O(3) quantum rotors on the honeycomb bilayer

Each site of the infinite honeycomb bilayer (one layer directly above the other) has a unit vector n with 3 components, whose squared angular momentum L² has levels l(l + 1). A site has 3 in-plane bonds and 1 interlayer bond.
H = ½ Σ L_i² − Σ_in-plane n_i·n_j − Σ_interlayer n_i·n_j.
Bound the ground-state energy per site, e.

Bounds are rounded outwards (lower ones down, upper ones up). Gaps come from the printed bounds.

Write the coupling as −2n·γn, where the matrix γ has 1/4 on in-plane bonds and 1/4 on interlayer bonds. Then −1 ≤ γ ≤ 1, and dropping L² gives e ≥ −2. Next give each bond the share |γ_ij| of its ends' kinetic energy. Its ground state is rotation invariant, and there it is |γ_ij| times the pendulum L² − 4 cos θ, with cos θ = n_i·n_j, which is tridiagonal on the zonal harmonics C_l, since cos θ C_l = ((l + 1)C_(l+1) + l C_(l−1))/(2l + 1). Its off-diagonal entries are negative, so putting any positive numbers in place of the C_l bounds it by the least ratio of a row's value to its C_l. Successive ratios C_l/C_(l−1) = 0.427, 0.218, 0.151, 1, 1, … give at least −1.709. The shares add up to ½ per site, so e ≥ −0.855.

Completing a square gives L_i² ≥ div F_i − F_i² for any tangent field F_i. For a matrix B = b(γ), let F_i be the part of (Bn)_i tangent to the sphere, and s = n_i·(Bn)_i. Then L_i² ≥ 2(B_ii − s) + s² − (Bn)_i², and s² − 2s ≥ −1. What is left of H is a quadratic form in unit vectors, which its extreme eigenvalue bounds, so
e ≥ tr b − 1/2 − ½ max(b² + 4γ),
with the trace taken per site and the maximum over −1 ≤ γ ≤ 1. Closed walks, with steps u = 1/4 and v = 1/4, give tr γ² = 3u² + v² = 1/4, tr γ⁴ = 15u⁴ + 18u²v² + v⁴ = 17/128 and tr γ⁶ = 93u⁶ + 225u⁴v² + 45u²v⁴ + v⁶ = 91/1024, while tr γ = tr γ³ = tr γ⁵ = 0.
b = 1.74 − 1.15γ has tr b = 1.74 and b² + 4γ = 3.0276 − 0.002γ + 1.3225γ² ≤ 4.353, so e ≥ −0.937.
b = 2 − 1.16γ − 0.54γ² has tr b = 1.865 and b² + 4γ = 4 − 0.64γ − 0.8144γ² + 1.2528γ³ + 0.2916γ⁴ ≤ 4.091, so e ≥ −0.681.
b = 2.011 − 0.995γ − 0.487γ² − 0.317γ³ has tr b = 1.88925 and b² + 4γ = 4.044121 − 0.00189γ − 0.968689γ² − 0.305844γ³ + 0.867999γ⁴ + 0.308758γ⁵ + 0.100489γ⁶ ≤ 4.045, so e ≥ −0.634.
The spherical model's b = √(4 − 4γ) has tr b ≥ 1.9178 by Gauss quadrature, so e ≥ −0.583, which is the spin-wave energy less 1/2.

From above, independent rotors with |ψ|² = exp(κ cos θ) have ⟨cos θ⟩ = m(κ) = coth κ − 1/κ and energy ¼κm − 2m². At κ = 3.3, m = 0.6997 and e ≤ −0.401. The bound from a Jastrow state, |ψ|² = exp(−0.68 × potential energy), is only −0.211.

The table collects the lower bounds, by the degree of b. Gaps to −0.401 are relative to the best trial state's |e|, 0.401.
method | e ≥ | gap | seconds
single bonds | −0.855 | 113% | –
degree 1 | −0.937 | 134% | 0.006
degree 2 | −0.681 | 70% | 0.008
degree 3 | −0.634 | 58% | 0.008
degree 5 | −0.599 | 49% | 0.02
degree 8 | −0.588 | 47% | 0.05
square root | −0.583 | 45% | 0.1
So −0.583 ≤ e ≤ −0.401. Second-order perturbation theory gives −(3/2 × 1 + 1/2 × 1)/6 ≈ −0.333, above a trial state. Spin waves give −2 + 1.918 ≈ −0.08, above a trial state.

With the coupling scaled, and the better lower bound's gap relative to the size of the upper bound:
factor | e ≥ (bonds) | e ≥ (square root) | e ≤ | state | gap
1/8 | −0.02056 | −0.00787 | −0.00512 | Jastrow | 54%
1/4 | −0.0790 | −0.0322 | −0.0196 | Jastrow | 64%
1/2 | −0.279 | −0.144 | −0.069 | Jastrow | 109%
2 | −2.262 | −1.788 | −1.560 | product | 15%
4 | −5.432 | −4.665 | −4.383 | product | 6.4%
16 | −26.62 | −24.83 | −24.37 | product | 1.9%